Relaxation rate of a birth–death process with cooperatively repressed production

A count n = 0, 1, 2, … rises by one at rate b(n) = 2n + 20/(n² + 36) (division + cooperatively repressed production) and falls by one at rate d(n) = 4n (decay). Bound the generator's gap Δ, with no cut-off on n.

Bounds are rounded outwards (lower ones down, upper ones up), and the constant B in Hardy's inequality is rounded up. Percentages come from the printed bounds.

For any observable f, the differences f(n+1) − f(n) decay under a tridiagonal matrix whose row n is −d(n), a(n) = b(n) + d(n+1), −b(n+1). Constants drop out, so its lowest level is Δ. A positive trial vector with successive ratios v(n) gives Chen's Barta-type bound Δ ≥ inf κ(n), κ = a(n) − d(n)/v(n−1) − b(n+1)v(n).
With v = 1, κ = (2n⁴ + 4n³ + 146n² + 184n + 2684)/[(n² + 36)(n² + 2n + 37)], and runs 2.02, 151/74, 37/18, 2.06, 2.06, 2.05, …. Its infimum is the limit n → ∞, so Δ ≥ 2.

From π(n+1)/π(n) = b(n)/d(n+1), the equilibrium π runs 0.83, 0.11, 0.036, 0.014, 0.0055, 0.0023, …, with median 0. Hardy's inequality gives Δ ≥ 1/(4B), where B is the largest product of a tail's probability and the resistance Σ1/(πb) between it and the median. From the unrounded π, the largest is 0.17434 × 2.1801 for n ≥ 1. So Δ ≥ 1/(4 × 0.381) ≥ 0.656.

To force κ ≥ x, take p(n) = b(n+1)v(n) from the pivots p(n) = a(n) − x − b(n)d(n)/p(n−1). Long values of b, d and a are shown to five digits, but used unrounded:
n | b | d | a | p at x = 2.03, rounded down | at 2.04, up
0 | 5/9 | 0 | 41/9 | 2.525 | 2.516
1 | 94/37 | 4 | 390/37 | 4.485 | 4.462
2 | 4.5 | 8 | 16.5 | 6.443 | 6.392
3 | 58/9 | 12 | 202/9 | 8.411 | 8.306
4 | 109/13 | 16 | 369/13 | 10.4 | 10.2
5 | 630/61 | 20 | 2094/61 | 12.43 | 12.04
6 | 221/18 | 24 | 725/18 | 14.54 | 13.77
7 | 242/17 | 28 | 786/17 | 16.79 | 15.25
8 | 16.2 | 32 | 52.2 | 19.29 | 16.17
9 | 2126/117 | 36 | 6806/117 | 22.22 | 15.68
10 | 685/34 | 40 | 2181/34 | 25.84 | 10.72
11 | 3474/157 | 44 | 70.127 | 30.41 | −22.73
12 | 217/9 | 48 | 685/9 | – | –
As p(11) ≥ (5/4)b(12), continue with v = 5/4. Then κ(12 + j) − 2.03 ≥ (30j⁵ + 1807j⁴ + 45620j³ + 597263j² + 4046200j + 11288300)/[100(j² + 26j + 205)(j² + 24j + 180)] ≥ 0, so Δ ≥ 2.03. The pivot −22.73 shows that a finite block has a level at or below 2.04, so Δ ≤ 2.04.

The same two tests, with x optimized:
pivots kept | tail v | Δ ≥ | Δ ≤ | width over the best upper bound | seconds
3 | 51/50 | 2.007 | 2.64 | 31% | 0.07
6 | 51/50 | 2.0288 | 2.15 | 6.0% | 0.09
9 | 51/50 | 2.0333 | 2.057 | 1.2% | 0.09
12 | 51/50 | 2.03416 | 2.0382 | 0.20% | 0.08
15 | 51/50 | 2.03430 | 2.03497 | 0.033% | 0.08
18 | 51/50 | 2.03432 | 2.03443 | 0.0054% | 0.09
21 | 51/50 | 2.03433 | 2.03435 | <0.001% | 0.08

So 2.03433 ≤ Δ ≤ 2.03435, a width of under 0.001% of the upper bound. Hardy reaches 32% of that bound, and v = 1 reaches 98%. The test function n has ⟨b⟩/Var n ≈ 1.10/0.539, about 1.00 times that bound (uncertified).